Γ₈⊗(e + t₂) Jahn–Teller model: which of two sectors lies lower

An electronic quartet is coupled to five degenerate vibrations aᵢ through Hermitian 4×4 matrices with ΓᵢΓₖ + ΓₖΓᵢ = 2δᵢₖ. Their number of quanta, N = Σaᵢ†aᵢ, has no cut-off, and in units of one quantum
H = N + 0.6ΣᵢΓᵢ(aᵢ + aᵢ†).
E₁ is the lowest energy among the states that H connects to a state with no quanta, and E₂ the same for a state of one quantum that ΣΓᵢaᵢ annihilates. Enclose E₂ − E₁.

Bounds are rounded outwards (lower ones down, upper ones up), and pivots are rounded down. Gaps come from the printed numbers.

First sector. With A = ΣΓᵢaᵢ, anticommutation gives AA† + A†A = 2N + 5. So repeated A† generates a chain from N = 0, along which A†A takes the values 0, 5, 2, 7, 4, …. In this chain d(n) = ⟨n|H|n⟩ and β(n) = ⟨n−1|H|n⟩², counting sites from 0.
d(2j) = 2j, β(2j) = 0.36(2j).
d(2j+1) = 2j + 1, β(2j+1) = 0.36(2j+5).
Thus d = 0, 1, 2, 3, 4, 5, 6, 7, … and β = 0, 1.8, 0.72, 2.52, 1.44, 3.24, 2.16, 3.96, ….

Second sector. The other chain is built likewise from N = 1, along which A†A takes the values 0, 7, 2, 9, 4, ….
d(2j) = 2j + 1, β(2j) = 0.36(2j).
d(2j+1) = 2j + 2, β(2j+1) = 0.36(2j+7).
Thus d = 1, 2, 3, 4, 5, 6, 7, 8, … and β = 0, 2.52, 0.72, 3.24, 1.44, 3.96, 2.16, 4.68, ….

In the first sector, ψ = (20, −15, 5, −2) has Σψ² = 654 and Σdψ² = 225 + 50 + 12 = 287, and the links subtract 2(300√1.8 + 75√0.72 + 10√2.52) ≥ 964.01, so ⟨H⟩ ≤ (287 − 964.01)/654 ≤ −1.035. For any weight q > 0, a link can lower the energy by at most qψ(n)² + (β/q)ψ(n−1)², by a completed square. So H ≥ diag R, with R(n) = d(n) − q(n) − β(n+1)/q(n+1) and q(0) = 0. In the second sector, q(2j) = 0.9(2j) and q(2j+1) = 0.4(2j+7) give
R(2j) = 2j + 1 − 0.9(2j) − 0.9 = 0.2j + 0.1,
R(2j+1) = 2j + 2 − 0.4(2j+7) − 0.4 = 1.2j − 1.2.
Beyond site 3, R(n) ≥ R(4) = 0.5 ≥ x = −0.275, so there the pivots of H − x, eliminated inwards by p(n) = d(n) − x − β(n+1)/p(n+1), are at least q(n). From q(4) = 3.6, rounding down:
p(3): 4.275 − 1.44/3.6 → 3.875
p(2): 3.275 − 3.24/3.875 → 2.438
p(1): 2.275 − 0.72/2.438 → 1.979
p(0): 1.275 − 2.52/1.979 → 0.001
All are positive, so E₂ ≥ −0.275 > −1.035 ≥ E₁.

Conversely, for E₂, ψ = (20, −16, 5, −2) has Σψ² = 685 and Σdψ² = 400 + 512 + 75 + 16 = 1003, and the links subtract 2(320√2.52 + 80√0.72 + 10√3.24) ≥ 1187.73, so ⟨H⟩ ≤ (1003 − 1187.73)/685 ≤ −0.269. For E₁, q(2j) = 0.9(2j) and q(2j+1) = 0.5(2j+5) give
R(2j) = 2j − 0.9(2j) − 0.72 = 0.2j − 0.72,
R(2j+1) = 2j + 1 − 0.5(2j+5) − 0.4 = j − 1.9.
Beyond site 3, R(n) ≥ R(4) = −0.32 ≥ x = −1.04, and from q(4) = 3.6:
p(3): 4.04 − 1.44/3.6 → 3.64
p(2): 3.04 − 2.52/3.64 → 2.347
p(1): 2.04 − 0.72/2.347 → 1.733
p(0): 1.04 − 1.8/1.733 → 0.001
Hence 0.76 ≤ E₂ − E₁ ≤ −0.269 + 1.04 = 0.771.

With more digits, and the two gaps' sum relative to the splitting of about 0.765:
last site kept | E₁ | E₂ | both gaps/splitting | decided | time
1 | [−1.08, −0.93] | [−0.32, −0.16] | 0.41 | yes | 7 ms
2 | [−1.041, −1.014] | [−0.277, −0.245] | 0.077 | yes | 7 ms
3 | [−1.0391, −1.0360] | [−0.2738, −0.2703] | 0.0086 | yes | 6 ms
4 | [−1.03853, −1.03812] | [−0.27311, −0.27259] | 0.0012 | yes | 6 ms
5 | [−1.038433, −1.038410] | [−0.272956, −0.272928] | 6.7e-5 | yes | 6 ms
So 0.765454 ≤ E₂ − E₁ ≤ 0.765505 from the last row, against 1 without the coupling. The last row's upper states have ⟨N⟩ ≈ 0.473, against ⟨N⟩ ≈ 1.49 (uncertified).

With the couplings scaled by λ:
λ | E₂ − E₁
0.25 | [0.963, 0.964]
0.5 | [0.896, 0.897]
0.75 | [0.829, 0.830]
1 | [0.765, 0.766]
1.25 | [0.704, 0.705]
1.5 | [0.645, 0.646]
2 | [0.534, 0.535]